Twelve s and d bosons between the U(5), O(6) and SU(3) limits: the lowest L = 6 level

In the interacting boson model of a nucleus, twelve bosons occupy one s and five d states. With n_d the number of d bosons, d̃_m = (−1)^m d_(−m) and T_k = [d† × d̃] coupled to rank k,
H = 40 n_d − Q·Q + n_d², Q = d†s + s†d̃ − 0.8 (√7/2) T₂,
in units of the quadrupole strength. Bound E, the lowest energy with angular momentum L = 6.

After allowing for any numerical error, bounds are rounded outwards (lower ones down, upper ones up), and gaps come from the printed numbers. In the pair matrices, diagonal elements are rounded down, and the others away from zero.

Q = 0.2 Q′ + 0.8 Q″ mixes generators of O(6) and SU(3), so Q·Q = 0.2 Q′·Q′ + 0.8 Q″·Q″ − 0.28 T₂·T₂. In the labels σ of O(6) and τ of O(5), Q′·Q′ = σ(σ + 4) − τ(τ + 3), while Q″·Q″ = C/2 − 3L(L + 1)/8 with the SU(3) Casimir C = λ² + μ² + λμ + 3λ + 3μ, and T₂·T₂ = [4n_d(n_d + 5) − 4τ(τ + 3) + L(L + 1)]/14. So at L = 6, H = f − 0.2 σ(σ + 4) − 0.4 C, with f = 40.4 n_d + 1.08 n_d² + 0.12 τ(τ + 3) + 13.44, and E is at least the sum of the parts' minima. This L allows τ = 3, 4, 5, 6, 7, … with n_d = τ, τ + 2, …, and f is least at n_d = 3, τ = 3. With σ ≤ 12 and C ≤ 24·27 (at λ = 24, μ = 0), E ≥ 146.52 − 38.4 − 259.2 ≥ −151.08. The first two parts both conserve τ, and together are tridiagonal in n_d, since σ(σ + 4) = 12·16 − P†P with P = d̃·d̃ − s². At τ = 3 the diagonal is (122.52, 219, 327.32, 447.48, 579.48) and the off-diagonal −0.2·(√1584, √2184, √1800, √816), with no eigenvalue below 121.86. Next, τ = 4 has none below 167.91, τ = 5 none below 216.77 and τ = 6 none below 268.44, nor do the remaining τ. So E ≥ 121.86 − 259.2 ≥ −137.34.

H is also a sum over 66 pairs, once one-body terms are shared among 11 partners. On the pair states (s², d²) of spin 0, (sd, d²) of spin 2 and d² of spin 4, the pair Hamiltonian, rounded so that its lowest eigenvalues can only fall, is [−0.9091, −4.4722; −4.4722, 6.829], [1.08, 2.9934; 2.9934, 9.549] and 8.429, with lowest eigenvalues ≥ −2.9537, 0.1288 and 8.429. So E ≥ 66·(−2.9537) ≥ −194.95. Fixing ⟨L·L⟩ = 42 gives −75.22. That optimum is no state, since its unrounded moments give ⟨|d†s − s†d̃|²⟩ ≈ −54 and ⟨T₃·T₃⟩ ≈ −2.9.

Squares of one-body operators can't be negative, so they can be subtracted from H first, as can any multiple of L·L − 42, which vanishes in this sector. The best choice, rounded, is O₁†·O₁ + 1.056 (L·L − 42), with O₁ = −0.45 d†s + 1.01 s†d̃ + 0.18 (√7/2) T₂. The pair matrices become [−0.4212, −2.4396; −2.4396, 18.7119], [−0.2366, 2.8048; 2.8048, 15.2336] and −0.7271, with lowest eigenvalues ≥ −0.7274, −0.7295 and −0.7271. So E ≥ 66·(−0.7295) ≥ −48.15. Unrounded, the bound is −48.03. Reoptimized, it falls to −67.72 without the squares of rank 2, while any other one kind can be left out to these digits.

The lowest L = 6 states of the three symmetry limits, and diagonalization (243 states), give upper bounds. The relaxations' moments are uncertified.
source | bound on E | ⟨n_d⟩ | ⟨n_d²⟩ | ⟨Q·Q⟩
U(5) vibrator | ≤ 21.73 | 3.00 | 9.00 | 107.28
O(6) γ-soft rotor | ≤ 74.42 | 5.77 | 36.00 | 192.35
SU(3) rotor | ≤ 115.05 | 7.96 | 65.89 | 269.10
diagonalization | ≤ −17.66 | 3.95 | 16.87 | 192.35
with squares (30 ms) | ≥ −48.03 | 2.11 | 14.48 | 146.77
pairs and L·L (20 ms) | ≥ −75.22 | 1.85 | 22.19 | 171.38
So −48.03 ≤ E ≤ −17.66, with the lower bound from the unrounded squares, which aren't printed. Relative to the quadrupole energy 192.35, the gaps are 69% for the separate Casimirs, 62% for the tridiagonal bound, 30% for pairs with ⟨L·L⟩ fixed and 16% with squares. Those last two fix only the mean of L·L, and mixing 7/100 of the true L = 24 level into the L = 0 one meets that at the energy (7/100)·556.32 + (93/100)·(−89.74) ≈ −44.52, which no positivity condition could exclude.

Two lower bounds and the upper bound, for even L up to 8:
L | tridiagonal | with squares | E ≤
0 | −271.88 | −92.10 | −89.74
2 | −232.45 | −85.86 | −73.60
4 | −187.60 | −71.21 | −49.39
6 | −137.34 | −48.03 | −17.66
8 | −81.69 | −16.28 | 21.07
E(2) − E(0) lies between 3.88 and 18.50, and the ratio [E(4) − E(0)]/[E(2) − E(0)] between 1.12 and 10.40.